Two protons and two neutrons in the 0f7/2 shell with J = 0 and J = 7 pairing: bounds on the lowest I = 10, T = 0 level

Two protons and two neutrons occupy one j = 7/2 orbit, a finite basis of 16 states, as in the simplest model of ⁴⁴Ti on a ⁴⁰Ca core. In MeV,
H = −n₀ − 0.25 n₇,
where n_J counts the pairs of angular momentum J = 0, …, 7 (isospin 1 for even J, 0 for odd). Bound E, the lowest of the two levels with total spin I = 10 and isospin T = 0.

Bounds are rounded outwards (lower ones down, upper ones up). Gaps and percentages come from the printed numbers.

⟨H⟩ depends only on the mean n_J ≥ 0, so minimizing it under any conditions that every state obeys bounds E from below. There are 4·3/2 = 6 pairs, so E ≥ 6·(−1) = −6. Written as a sum over pairs, T² fixes Y = n₀ + n₂ + n₄ + n₆ at T(T + 1)/2 + 3·4·2/8 = 3. Likewise I² fixes X = 2 n₁ + 6 n₂ + 12 n₃ + 20 n₄ + 30 n₅ + 42 n₆ + 56 n₇ at I(I + 1) + 4·2·j(j + 1) = 110 + 126 = 236. These sum rules give −2.131, at n₀ = 29/21, n₆ = 34/21 and n₇ = 3.

The square of the rank-k multipole operator (k = 2, …, 7) can't be negative. Recoupled into pairs, it is G_k = 4 + 2 Σ R_k(J) n_J ≥ 0, with R_k(J) = −8(−1)^J{7/2 7/2 J; 7/2 7/2 k} (a 6j symbol). The isovector one (k ≥ 1) is G′_k = 12 + 2 (Σ_(J even) − 3 Σ_(J odd)) R_k(J) n_J ≥ 0. The SO(5) quasi-spin Casimir gives n₀ = [(4 − v)(18 − v)/4 + t(t + 1)]/8 at seniority v and reduced isospin t. State counting allows (v, t) = (4, 0), so n₀ = 0.

Of these 14 inequalities the minimum violates two. Each step imposes the violated one that raises the bound most. Bounds come from the unrounded minima.
1. Imposing n₀ ≤ 0 gives E ≥ −0.750, at n₄ = 29/11, n₆ = 4/11 and n₇ = 3. In its place, G′₁ (which was −3.7) would give −1.719.
2. G′₁ = 12 − (126 n₀ − 354 n₁ + 102 n₂ − 234 n₃ + 46 n₄ − 18 n₅ − 42 n₆ + 294 n₇)/63 is −3.68 there. Imposing G′₁ ≥ 0 gives E ≥ −0.683, at n₁ ≈ 0.269, n₄ = 87/44, n₆ = 45/44 and n₇ ≈ 2.73.
Now all 14 hold. The linear program's multipliers give a certificate, in which no term after the first is negative in this sector. Using Σ n_J = 6,
H = −295/432 + (5/108) n₃ + (7/54) n₅ + (−n₀) + (7/384) G′₁ + (59/432) (Y − 3) − (1/864) (X − 236) ≥ −295/432.
Leaving out one group at a time, the linear program falls to −1.719 without seniority and to −0.750 without the G′_k, and can spare the even-rank G_k or the odd-rank G_k.

Trial states in this sector bound E from above. One of greatest G₂, with n_J ≈ 0, 0, 0, 0.48, 1.23, 0.38, 1.77, 2.14, gives E ≤ −0.535. The best I = 10, T = 0 vector in 5 determinants (10 ms), with n_J ≈ 0, 0, 0, 0.31, 1.43, 0.50, 1.57, 2.19, gives E ≤ −0.548. The best vector's excess of 0.135 MeV over −0.683 comes from the certificate's terms (multiplier times value in the unrounded state), led by (7/54)·0.500 for n₅ (48%), (7/384)·3.05 for G′₁ (41%) and (5/108)·0.307 for n₃ (11%).

For O of the form a†a†a† (T1) or a†a†a (T2), the three-body terms of O†O + OO† ≥ 0 cancel, which leaves 37 matrix conditions on the n_J, of size ≤ 8. Step 2 violates seven, above all T2 at rank 5/2 and isospin 3/2. That one implies 68 n₀ − 5 n₁ + 49 n₂ + 66 n₃ + 24 n₄ + 105 n₅ + 50 n₆ − 72 n₇ ≥ 0, where step 2 has −99, and this cut alone gives −0.645. With all 37, a minimum (uncertified) has n_J ≈ 0, 0.16, 0.91, 0.27, 0.00, 0.19, 2.09, 2.39.
conditions | E ≥ | gap | time
sum rules | −2.131 | 158% | <1 ms
linear program | −0.683 | 14% | 2 ms
+ T1 | −0.683 | 14% | 30 ms
+ T2 | −0.597 | 4.9% | 80 ms
Gaps to the upper bound are shares of the 1 MeV spread of the pair energies. So −0.597 ≤ E ≤ −0.548 MeV, with the lower bound from the T2 row, whose own certificate isn't printed.

Nearby spins have these numbers of levels, two lower bounds and upper bound.
I | levels | linear program | + T1, T2 | E ≤
4 | 5 | −1.83 | −1.78 | −1.57
5 | 2 | −0.60 | −0.53 | −0.27
6 | 5 | −1.86 | −1.80 | −1.54
7 | 2 | −0.63 | −0.55 | −0.37
8 | 3 | −0.64 | −0.57 | −0.50
9 | 1 | −0.66 | −0.58 | −0.37
10 | 2 | −0.69 | −0.60 | −0.54
12 | 1 | −0.74 | −0.64 | −0.63
A further trial vector, of unrestricted spin, puts the lowest T = 0 level at or below −2.58. Run on all 11 possible spins, listed or not, the linear program proves that it has I = 0, the least bound among the rest being −1.86 at I = 6.